Bound states of a waveguide junction with three leads

· ↑ ·
A B →
↓ · ·

The lettered columns are 3 and 3 wide, and the row is 1 high. Each arrow continues its row or column to infinity. With hard walls, bound the eigenvalues λₙ of −∇² below the continuum.

Bounds are rounded outwards (lower ones down, upper ones up).

The leads are 1 and 3 wide, so the continuum's edge is π²/9 = 1.096623. Cutting off the leads and separating these pieces, with Neumann conditions on all sides that aren't entirely wall, can only lower any level that lies below the edge:

piece | size | hard on | levels/π²
A | 3×1 | left, top | too high: (1/6)² + (1/2)² = 5/18
B | 3×1 | bottom | too high: 0 + (1/2)² = 1/4

No value is below 1/9, which already rules out such a level.

Cut each lead off. A hard wall at the cut raises the levels. A Robin wall with the coefficient κ = √(t − ε), where t is that lead's threshold, can only lower any level that lies below the energy ε. With ε at the edge, finite elements (Lehmann–Goerisch from below, Ritz from above) bracket the count:

lead kept, in widths | Robin levels ≥ | hard levels ≤ | count | time
0 | 3.139 | 10.15 | 0 | 0.2 s
1/2 | 1.465 | 2.587 | 0 | 0.2 s
3/2 | 1.175 | 1.414 | 0 | 0.2 s

So no level lies below the edge.